Masses 1, 4, 4 and 5 with charges 3, 1, 1 and 3 in a 2D trap, at coupling 0.2

In the 2D continuum (ħ = 1), with no exchange symmetry imposed,
H = p₁²/2 + p₂²/8 + p₃²/8 + p₄²/10 + 3r₁²/2 + r₂²/2 + r₃²/2 + 3r₄²/2 + 0.6/r₁₂ + 0.6/r₁₃ + 1.8/r₁₄ + 0.2/r₂₃ + 0.6/r₂₄ + 0.6/r₃₄.
Bound the lowest energy E.

Final and intermediate bounds are rounded outwards (lower ones down, upper ones up), with their coefficients rounded in the safe direction. The gap comes from the printed bounds.

1. No repulsion. Dropping the positive repulsion leaves independent oscillators, so E ≥ (√3 + 1/2 + 1/2 + √15/5) ≥ 3.506.

2. Tangents. By convexity in r², g/r ≥ 3g/(2d) − gr²/(2d³):
d = 1.4: 0.6/r₁₂ ≥ 0.6428 − 0.219r₁₂²/2
d = 1.4: 0.6/r₁₃ ≥ 0.6428 − 0.219r₁₃²/2
d = 1.3: 1.8/r₁₄ ≥ 2.0769 − 0.820r₁₄²/2
d = 1.4: 0.2/r₂₃ ≥ 0.2142 − 0.073r₂₃²/2
d = 1.2: 0.6/r₂₄ ≥ 0.75 − 0.348r₂₄²/2
d = 1.2: 0.6/r₃₄ ≥ 0.75 − 0.348r₃₄²/2
The potential is then at least 5.0767 + Σ Kᵢⱼrᵢ·rⱼ/2, with K = [1.742, 0.219, 0.219, 0.82; 0.219, 0.36, 0.073, 0.348; 0.219, 0.073, 0.36, 0.348; 0.82, 0.348, 0.348, 1.484].

3. A sum of squares. For symmetric B and the mass matrix M, Σ ‖(∇ⱼ + (Br)ⱼ)ψ‖²/(2mⱼ) ≥ 0 says that the kinetic energy plus r·BM⁻¹Br/2 is at least Σ Bᵢᵢ/mᵢ. B = [1.29, 0.12, 0.12, 0.45; 0.12, 1.09, 0.06, 0.38; 0.12, 0.06, 1.09, 0.38; 0.45, 0.38, 0.38, 2.44] leaves
K − BM⁻¹B = [0.0302, −0.0045, −0.0045, −0.0029; −0.0045, 0.018795, −0.00298, −0.00069; −0.0045, −0.00298, 0.018795, −0.00069; −0.0029, −0.00069, −0.00069, 0.01858],
which is diagonally dominant, hence nonnegative. Dropping it, E ≥ 5.0767 + (1.29 + 1.09/4 + 1.09/4 + 2.44/5) ≥ 7.399.

4. A Gaussian trial state. In exp(−r·Cr/20), ⟨pᵢ²⟩ = Cᵢᵢ/10, and each Cartesian component has the covariance 5C⁻¹. A component of rᵢⱼ has the variance σ² = 5(C⁻¹ᵢᵢ + C⁻¹ⱼⱼ − 2C⁻¹ᵢⱼ), and ⟨1/rᵢⱼ⟩ = √(π/2)/σ. Take C = [12, 2, 2, 6; 2, 9, 1, 4; 2, 1, 9, 4; 6, 4, 4, 21], whose leading minors are 12, 104, 896, 14400, with C⁻¹ = [1424, −144, −144, −352; −144, 1764, −36, −288; −144, −36, 1764, −288; −352, −288, −288, 896]/14400.
Kinetic energy: 0.05(12 + 9/4 + 9/4 + 21/5) = 1.035
Trap: 5(3·1424 + 1764 + 1764 + 3·896)/14400 ≤ 3.6417
Repulsion: √(1440π)·(0.6/√3476 + 0.6/√3476 + 1.8/√3024 + 0.2/√3600 + 0.6/√3236 + 0.6/√3236) ≤ 5.2137
So E ≤ 1.035 + 3.6417 + 5.2137 ≤ 9.891.

Result: 7.399 ≤ E ≤ 9.891. The gap is 39.0% of the trial energy's rise above step 1, 6.385.